Second-order bounds on the spin population of O in triplet HOO⁺

HOO⁺ lies in the yz plane, with z pointing from O to O′ and H on the +y side. It has O–H = 1.03 Å, O–O′ = 1.22 Å and ∠HOO′ = 117°. Ĥ is the Coulomb Hamiltonian of 12 electrons (4 more are frozen) in 9 orbitals: 3a′² 4a′² 5a′² 6a′² 1a″² 7a′¹ 2a″¹ of Hartree–Fock (ROHF) in cc-pVDZ, and the 2 virtual combinations closest to the STO-3G space. Its rounded integrals define a finite-basis problem, not the continuum one. Energies are in Eh, with totals counted from E(ROHF) = −149.792 Eh. The spin-averaged Fock levels are 3a′ −2.055, 4a′ −1.543, 5a′ −1.184 (45% on O′), 6a′ −1.082 (74% on O), 1a″ −1.080 (66% on O), 7a′ −0.659 (88% on O′), 2a″ −0.613 (66% on O′), 8a′ 0.056 (57% on H) and 9a′ 0.203 (50% on O). Percentages are uncertified weights of orbitals on atoms and, below, of vectors in excitations i → a of the ROHF determinant (only the largest are listed).

ψ is the lowest of 1722 ³A″ states (in Cs), and A is the spin population of O, n↑ − n↓ on that atom for the largest S_z. Operators are projected on these states. Atomic orbitals are the valence STO-3G functions, projected on the active orbitals and Löwdin-orthogonalized. Enclose ⟨A⟩ in ψ with a width quadratic in the error of the trial states φ: configuration interaction truncated by excitation rank. A sharp floor under the second level may be used. Bounds are rounded outwards. Widths are taken from the printed bounds; other table entries, intermediate steps and diagnostics use unrounded values.

As exceptions, shares of the width and ratios quoted in the text come from the printed numbers. The bound s on the sine of φ's angle to ψ is rounded up.

The one-electron matrix of n↑ has the rounded eigenvalues 0 (×5), 1 (×4). Filling the unrounded ones from either end with 7 up spins and 5 down spins gives A₋ = −2 ≤ A ≤ A₊ = 4. The second ³A″ level (61% 6a′ → 7a′), rounded down, is β = 0.125. A verified Cholesky factorization of Ĥ − β plus a rank-one term proves that only ψ lies below it (this step needs the whole matrix, and is not timed below). Let E and a be the means in φ, r = (Ĥ − E)φ, σ = ‖r‖ and f = (A − a)φ. By Temple and Eckart, the sine of φ's angle to ψ is at most s = σ/√(σ² + (β − E)²).

For x ⊥ φ, subtracting [Ĥ, |x⟩⟨φ| − |φ⟩⟨x|] from A leaves ⟨A⟩ unchanged since ψ is an eigenstate (the hypervirial theorem). In φ, the mean becomes a′ = a − 2⟨r, x⟩ and the spread ρ = ‖f − Kx‖, where K is Ĥ − E projected off φ. Splitting ψ along and across φ then puts ⟨A⟩ between a′ ∓ 2sρ + s²(A∓ − a′ ∓ 2σ‖x‖), and solving Kx ≈ f removes the term linear in s.

CISDTQ has E = −0.1076 and σ = 0.01827, so s = 0.01827/√(0.01827² + 0.2326²) ≈ 0.079. It has a = 0.5283, ‖f‖ = 0.9171 and ⟨r, f⟩ = 0.000125. On f, K has mean 0.68086 and root mean square 0.80334, so the best multiple is x = (0.68086/0.80334²) f = 1.06 f, with ρ = 0.9171×√(1 − (0.68086/0.80334)²) ≈ 0.487. With x minimizing ρ among m vectors f, Kf, …:
m | ms | ρ | ‖x‖ | a′ | 2sρ | lower | upper
0 | – | 0.917 | 0 | 0.5283 | 0.144 | 0.36 | 0.70
1 | 17 | 0.487 | 0.968 | 0.5281 | 0.0762 | 0.43 | 0.63
2 | 35 | 0.288 | 1.51 | 0.5286 | 0.0451 | 0.46 | 0.60
4 | 58 | 0.150 | 1.86 | 0.5282 | 0.0235 | 0.488 | 0.574
8 | 87 | 0.0269 | 2.07 | 0.5282 | 0.00421 | 0.508 | 0.555
16 | 140 | 0.00127 | 2.09 | 0.5282 | 0.000198 | 0.512 | 0.551
32 | 250 | 2.89×10⁻⁶ | 2.09 | 0.5282 | 4.53×10⁻⁷ | 0.512 | 0.550

At m = 16 the bounds are 0.5282 − 0.000198 − 0.00613×(2.528 + 0.076) and 0.5282 + 0.000198 + 0.00613×(3.472 + 0.076). The two terms in ρ are then 1.0% of the width, against 85% at m = 0. The last x is 52% 1a″ → 2a″, 14% 6a′ → 7a′ and 9.5% 5a′ → 9a′, and its largest contributions to a′ − a are −3.8×10⁻⁵ (4a′ 5a′² 6a′ 1a″ → 7a′ 2a″ 8a′ 9a′²), −3.0×10⁻⁵ (4a′ 5a′ 6a′² 1a″ → 7a′ 2a″ 8a′² 9a′) and −1.9×10⁻⁵ (3a′ 4a′ 5a′ 6a′ 1a″ → 7a′ 2a″ 8a′² 9a′).

Diagonalization gives 0.5282, from which these errors are counted. Each row uses the first m within 15% of its best width, and the last column divides its width by 0.0922, the distance from ROHF's 0.4360 to the uncertified true 0.5282 (A₋ or A₊ marks a bound no better than that):
φ | dimension | σ | s | error of a | of the last a′ | width at m = 0 | m used | lower | upper | relative width
ROHF | 1 | 0.464 | 0.966 | −0.092 | 0.044 | 6.0 | 0 | A₋ | A₊ | 65
CIS | 32 | 0.456 | 0.963 | −0.13 | 0.046 | 6.0 | 0 | A₋ | A₊ | 65
CISD | 250 | 0.130 | 0.496 | 0.00025 | −0.0011 | 3.4 | 8 | −0.3 | 1.6 | 21
CISDT | 824 | 0.102 | 0.406 | −0.0090 | −0.00044 | 2.6 | 8 | 0.0 | 1.2 | 13
CISDTQ | 1449 | 0.0183 | 0.0783 | 0.00015 | −1.3×10⁻⁵ | 0.34 | 16 | 0.512 | 0.551 | 0.42
CISDTQ5 | 1698 | 0.00625 | 0.0269 | −5.9×10⁻⁵ | −1.6×10⁻⁶ | 0.11 | 16 | 0.5262 | 0.5308 | 0.050

For ROHF and CIS the commutator gains less than 15%. From CIS to CISDTQ5, s falls 36-fold, the plain width 55-fold and the corrected one 1300-fold. The ROHF value, 0.43605, is first excluded by CISDTQ, and CISDTQ5 proves that correlation in this space raises ⟨A⟩ by 0.0901 to 0.0948. ⟨A⟩ is positive, as CISDTQ is the first to prove. Of the uncertified shift, 0.0922, changes of spin occupation (chiefly 6a′ +0.022, 1a″ +0.031, 7a′ −0.033, 2a″ −0.034 and 9a′ +0.005) supply 0.0279. The other 0.0643 is off-diagonal, A_pq times the spin density matrix, with its largest terms from 1a″–2a″ (2×0.473×0.0448 ≈ 0.042), 6a′–7a′ (2×0.264×0.0790 ≈ 0.042) and 3a′–9a′ (2×0.256×(−0.0230) ≈ −0.012).

Changing O–H from 1.03 Å, with new orbitals, CISDTQ5 gives:
O–H | ROHF | range | s | m | ρ | a′ | lower | upper
0.90 Å | 0.413 | [−2, 4] | 0.025 | 16 | 0.0010 | 0.5215 | 0.5198 | 0.5237
1.20 Å | 0.467 | [−2, 4] | 0.029 | 16 | 0.0013 | 0.5273 | 0.5251 | 0.5302
1.40 Å | 0.506 | [−2, 4] | 0.031 | 16 | 0.0025 | 0.5121 | 0.5096 | 0.5155
1.60 Å | 0.552 | [−2, 4] | 0.040 | 16 | 0.0051 | 0.488 | 0.483 | 0.494